Boundary terms in a cluster bound for the Hubbard model on a branched chain with three sites per cell at n = 1

Spin-½ electrons move on an infinite one-dimensional lattice with sites A, B and C in each cell. Each cell's bonds, with the far end's cell offset in brackets, are of two types:
  α: A–C, B–C
  β: C–C(1)
Coordination numbers are 1 for A and B, and 4 for C.

  H = −Σ_bonds t T_ij + Σ_sites (U/2) q_i²,

with T_ij = Σ_σ (c†_iσ c_jσ + h.c.) and q_i = n_i − 1. Here t = 1 and U = 8. There is n = 1 electron per site, and e is the ground-state energy per site.

Take the cluster A0 C0 A1 B1 C1 C2, with sites numbered 1 to 6 in that order. Sites are named by position, so B1 is site B of cell 1. Which equalities between the means of equivalent operators raise its lower bound on e most, once the weights of H's own terms are optimized?

Bounds are rounded outwards (lower ones down, upper ones up). Gaps and percentages come from the printed numbers.

Averaging a ground state over the lattice's symmetries keeps its energy and gives equivalent terms equal means. The equivalent sites are A ~ B. So if a cluster operator h has the same total coefficient, for each type of term, as one cell of H, then 3e = ⟨h⟩, which is at least the lowest level λ of h over all sectors of particle number and Sᶻ. Particle–hole symmetry makes a chemical potential unnecessary. A cluster's means refer to the lowest state of h, or to a mixture if there are several. The cluster has the bonds α 12 35 45, β 25 56. Equal weights give
  h = −(2/3)(T_12 + T_35 + T_45) − 0.5(T_25 + T_56) + (8/3)(q_1² + q_3² + q_4²) + (4/3)(q_2² + q_5² + q_6²),
and e ≥ −0.41670. The largest sector has 400 states. Some of the means that should agree are (uncertified)
  q_1² 0.082, q_3² 0.056, q_4² 0.056;
  q_2² 0.113, q_5² 0.179, q_6² 0.060;
  T_12 1.062, T_35 0.714, T_45 0.714;
  T_25 0.456, T_56 0.697.
The optimized weights round to
  h = −0.02 T_12 − 1.98(T_35 + T_45)/2 − 0.51 T_25 − 0.49 T_56 + 0.1 q_1² + 7.9(q_3² + q_4²)/2 + 0.03 q_2² + 3.99 q_5² − 0.02 q_6².
With 0, 1, 2, … electrons the lowest levels are about 12.00, 6.58, 2.27, −0.72, −0.85, −0.940, −0.941, −0.940, −0.85, −0.72, 2.27, 6.58, 12.00. The proved minimum gives e ≥ −0.94092/3 = −0.31364. A separate certificate, not shown, has less rounded coefficients, and its own minimum over all particle numbers gives −0.31359.

Upper bounds come from trial states. Uncorrelated sites, filled at random so as to minimize just the on-site terms, have energy 0. A Hartree–Fock state in a doubled cell (local spins up to 0.48, hardly any net spin) gives e ≤ −0.24232. Matrix-product states of bond dimension 16, 40 and 100 give e ≤ −0.29513, −0.29577 and −0.29593. A gap is the distance from a lower bound to −0.29593, relative to the energy 0.29593 gained over the uncorrelated sites.

If operators F and G are equivalent in the lattice, a multiple of F − G may be added to h, and the best one forces ⟨F⟩ = ⟨G⟩. We write S_i for the spin at i, X_ij = Σ_σ (c†_iσ c_jσ + h.c.)(n_i,−σ − ½) and S_ij = ½ c†_i σ c_j + h.c. (σ being the Pauli matrices). For the five types of operator whose means disagree most, among simple ones on up to three orbitals, imposing just the most violated relation gives
  S_3·S_6 − S_1·S_5, with mean 0.069: e ≥ −0.31298;
  S_4·S_5 − S_1·S_2, with mean 0.052: e ≥ −0.31344;
  q_5² S_3·S_6 − q_2² S_1·S_5, with mean 0.050: e ≥ −0.31191;
  X_63 − X_51, with mean 0.037: e ≥ −0.31200;
  q_6² S_4·S_5 − q_5² S_1·S_2, with mean 0.030: e ≥ −0.31223.
Each step below makes such trials and keeps the best, reoptimizing all coefficients. An arrow is a translation, and ~ another symmetry.
step | F | G | their sites | ⟨F⟩, ⟨G⟩ before | both after | lower bound | its rise as a share of the starting gap
1 | q_5² S_3·S_6 | q_2² S_1·S_5 | C1 A1 C2 → C0 A0 C1 | 0.014, −0.036 | 0.010 | −0.31191 | 10%
2 | X_62 | X_26 | C2 C0 ~ C0 C2 | 0.054, −0.026 | 0.020 | −0.31097 | 5.3%
3 | S_2·S_15 | S_5·S_46 | C0 A0 C1 ~ C1 B1 C2 | −0.052, −0.078 | −0.066 | −0.31068 | 1.6%
4 | X_46 | X_15 | B1 C2 ~ A0 C1 | 0.032, 0.023 | 0.029 | −0.31036 | 1.8%
5 | S_1·S_5 | S_2·S_3 | A0 C1 ~ C0 A1 | 0.194, 0.173 | 0.189 | −0.31008 | 1.6%
6 | q_6² S_4·S_5 | q_5² S_1·S_2 | C2 B1 C1 ~ C1 A0 C0 | −0.026, −0.035 | −0.034 | −0.30983 | 1.4%
7 | q_6² S_3·S_5 | q_6² S_4·S_5 | C2 A1 C1 ~ C2 B1 C1 | −0.026, −0.034 | −0.033 | −0.30962 | 1.2%
8 | S_1·S_2 | S_3·S_5 | A0 C0 → A1 C1 | −0.358, −0.379 | −0.376 | −0.30929 | 1.9%
9 | S_4·S_6 | S_2·S_4 | B1 C2 ~ C0 B1 | 0.187, 0.177 | 0.183 | −0.30917 | 0.7%

At step 6 the largest mismatch, 0.014 between S_1·S_2 and S_3·S_5, would have gained 0.00007, against 0.00025 for the one kept.

Optimizing the weights of H's terms imposes 7 relations and gives −0.31359. Whole families, with P_ij = c†_i↑ c†_i↓ c_j↓ c_j↑ + h.c., Y_ij = Σ_σ (c†_iσ c_jσ + h.c.)(n_i,−σ − n_j,−σ)² and R_kij = c†_k↑ c†_k↓ (c_i↓ c_j↑ + c_j↓ c_i↑) + h.c., add to that:
family | more relations | lower bound | share of that gap closed
+ q_k² S_i·S_j | 28 | −0.30980 | 21%
+ X_ij | 10 | −0.31171 | 11%
+ P_ij | 7 | −0.31240 | 6.7%
+ q_k² T_ij | 14 | −0.31265 | 5.3%
+ R_kij | 14 | −0.31269 | 5.1%
+ q_i q_j | 7 | −0.31275 | 4.8%
+ S_i·S_j | 7 | −0.31275 | 4.8%
+ S_k·S_ij | 14 | −0.31292 | 3.8%
+ q_k T_ij | 14 | −0.31308 | 2.9%
+ q_i² q_j² | 7 | −0.31354 | 0.3%
+ the families on up to two orbitals together | 41 | −0.31041 | 18%
+ the families on up to three orbitals together | 125 | −0.30813 | 31%
The first eight families' largest mismatches at the optimized weights are q_5² S_3·S_6 0.014 against q_2² S_1·S_5 −0.036; X_63 0.048 against X_51 0.011; P_15 −0.00009 against P_46 −0.003; q_5² T_12 0.072 against q_6² T_35 0.056; R_215 0.080 against R_523 0.063; q_1 q_5 −0.00009 against q_4 q_6 −0.003; S_3·S_6 0.196 against S_1·S_5 0.127; S_1·S_24 0.049 against S_4·S_15 0.020.
The family Y_ij, with three relations, gains next to nothing alone and has no row. The last row took 34 s from a warm start, and the nine chosen relations reach 81% of its gain over their starting point.

The gap 0.01220 of the best bound splits among the terms of H by the difference of their uncertified means:
term | coefficient per site | mean in the bound | in the best trial state | part of the gap
q_i² on A and B | 8/3 | 0.03925 | 0.03975 | 0.00133
q_i² on C | 4/3 | 0.12536 | 0.11631 | −0.01207
T_ij on α bonds | −2/3 | 0.61169 | 0.62971 | −0.01201
T_ij on β bonds | −1/3 | 0.51644 | 0.41165 | 0.03493
These approximate parts add up to 0.01218.

Result: −0.30813 ≤ e ≤ −0.29593, a gap of 4.1%. The lower bound comes from adding the families on up to three orbitals together, by a separate certificate that is not shown. The best mean-field energy found, −0.24232, is too high by 0.05361 to 0.06581.